The best order of 8 unequal ions in a quartic well

8 classical particles move on the x axis: 2 of kind A (charge q = 1, trap energy 0.25x⁴), 4 of kind B (charge q = 2, trap energy 0.5x⁴), 1 of kind C (charge q = 6, trap energy 1.5x⁴) and 1 of kind D (charge q = 9, trap energy 2.25x⁴). A pair at distance r adds qq′/r. Find the order in the ground state, and enclose its energy E₀.

Bounds, including the cost of other orders, are rounded outwards (lower ones down, upper ones up), and the closest rival's energy down and its slack up. Percentages come from the printed bounds.

In a fixed order each pair energy is convex in x′ − x, so it lies above its tangent at trial positions, a constant force qq′/r². The particles then decouple. With G the net force on one from the others, minimizing qx⁴/4 − Gx gives E ≥ E_trial − Σ [qx⁴/4 − Gx + ¾(G⁴/q)^(1/3)] for that whole order. Take ABCBBBDA at −2.483, −2.025, −1.275, −0.499, 0.033, 0.571, 1.505, 2.382. For each later particle, a row gives the distance, the pair energy and the force on that particle.
A₁ | 0.458, 4.366812, 9.5345 | 1.208, 4.966887, 4.1117 | 1.984, 1.008065, 0.5081 | 2.516, 0.794913, 0.3159 | 3.054, 0.654879, 0.2144 | 3.988, 2.25677, 0.5659 | 4.865, 0.20555, 0.0423
B₂ | 0.75, 16, 21.3333 | 1.526, 2.621232, 1.7177 | 2.058, 1.943635, 0.9444 | 2.596, 1.540832, 0.5935 | 3.53, 5.09915, 1.4445 | 4.407, 0.453823, 0.103
C₃ | 0.776, 15.463918, 19.9277 | 1.308, 9.174312, 7.014 | 1.846, 6.500542, 3.5214 | 2.78, 19.42446, 6.9872 | 3.657, 1.640689, 0.4486
B₄ | 0.532, 7.518797, 14.1331 | 1.07, 3.738318, 3.4938 | 2.004, 8.982036, 4.4821 | 2.881, 0.694203, 0.241
B₅ | 0.538, 7.434944, 13.8196 | 1.472, 12.228261, 8.3072 | 2.349, 0.851426, 0.3625
B₆ | 0.934, 19.271949, 20.6338 | 1.811, 1.104362, 0.6098
D₇ | 0.877, 10.262258, 11.7015
particle | G | qx³ | slack
A₁ | −15.2928 | −15.3084 | 6.5909×10⁻⁶
B₂ | −16.6019 | −16.6075 | 6.4448×10⁻⁷
C₃ | −12.4539 | −12.436 | 5.4541×10⁻⁶
B₄ | −0.1965 | −0.2485 | 0.00095128
B₅ | −0.0819 | 0.0001 | 0.023875
B₆ | 0.3991 | 0.3723 | 0.00018021
D₇ | 30.7192 | 30.6798 | 1.2712×10⁻⁵
A₈ | 13.5087 | 13.5153 | 1.2746×10⁻⁶
The rows' pair energies sum to 14.253876 + 27.658672 + 52.203921 + 20.933354 + 20.514631 + 20.376311 + 10.262258, and the trap adds 41.550012. The minimum for ABCBBBDA is therefore in [207.728, 207.754].

trial for ABCBBBDA | lower | upper | gap/E₀
equal spacing 0.7 from −2.65, matched to the equilibrium | 116 | 214 | 47%
equilibrium rounded to 0.1 | 193 | 209 | 7.7%
equilibrium rounded to 0.01 | 207.54 | 207.76 | 0.11%
equilibrium rounded to 0.001 | 207.728 | 207.754 | 0.013%

The closest rival, ACBBBBDA, taken at −2.419, −1.698, −0.952, −0.445, 0.067, 0.595, 1.516, 2.389, has the unbalanced forces 0.002, −0.011, −0.002, 0.007, −0.006, −0.043, 0.072, −0.003, so it can't go below its energy less its slack, 207.8398 − 0.0015 = 207.8383. Certifying all 420 orders (up to reflection) at their equilibria, in interval arithmetic, took 0.9 s. The table has the lowest 14 and the highest two.
rank | order | spacings | E, at least
1 | ABCBBBDA | 0.46, 0.75, 0.78, 0.53, 0.54, 0.93, 0.88 | 207.75299
2 | ACBBBBDA | 0.72, 0.75, 0.51, 0.51, 0.53, 0.92, 0.87 | 207.8398
3 | ADABBBCB | 0.87, 0.79, 0.43, 0.52, 0.52, 0.76, 0.79 | 207.8525
4 | AADBBBCB | 0.38, 0.79, 0.95, 0.54, 0.53, 0.77, 0.79 | 207.934
5 | ADBBBACB | 0.87, 0.92, 0.53, 0.51, 0.42, 0.64, 0.79 | 207.986
6 | ADBABBCB | 0.87, 0.92, 0.42, 0.41, 0.51, 0.76, 0.79 | 208.040
7 | AACBBBDB | 0.37, 0.65, 0.77, 0.53, 0.54, 0.95, 0.95 | 208.055
8 | ADBBBCAB | 0.88, 0.93, 0.54, 0.53, 0.77, 0.63, 0.43 | 208.070
9 | ADBBABCB | 0.87, 0.92, 0.53, 0.41, 0.41, 0.75, 0.79 | 208.078
10 | ABCBBADB | 0.46, 0.75, 0.78, 0.54, 0.45, 0.82, 0.95 | 208.120
11 | ACBBBADB | 0.72, 0.75, 0.51, 0.52, 0.44, 0.80, 0.94 | 208.160
12 | ABCABBDB | 0.46, 0.75, 0.66, 0.43, 0.54, 0.95, 0.95 | 208.233
13 | ADABBCBB | 0.88, 0.80, 0.44, 0.54, 0.79, 0.74, 0.52 | 208.258
14 | ABCBABDB | 0.46, 0.75, 0.78, 0.43, 0.43, 0.95, 0.95 | 208.300
419 | BAABBDBC | 0.39, 0.29, 0.37, 0.50, 0.94, 0.97, 0.79 | 214.28
420 | BBAABBDC | 0.50, 0.37, 0.29, 0.38, 0.51, 0.96, 1.25 | 214.29
The first equilibrium's energy is at most 207.75300. So 207.75299 ≤ E₀ ≤ 207.75300, and the ground state is ABCBBBDA. Any inequivalent order costs at least 0.086 more, about 0.041% of E₀.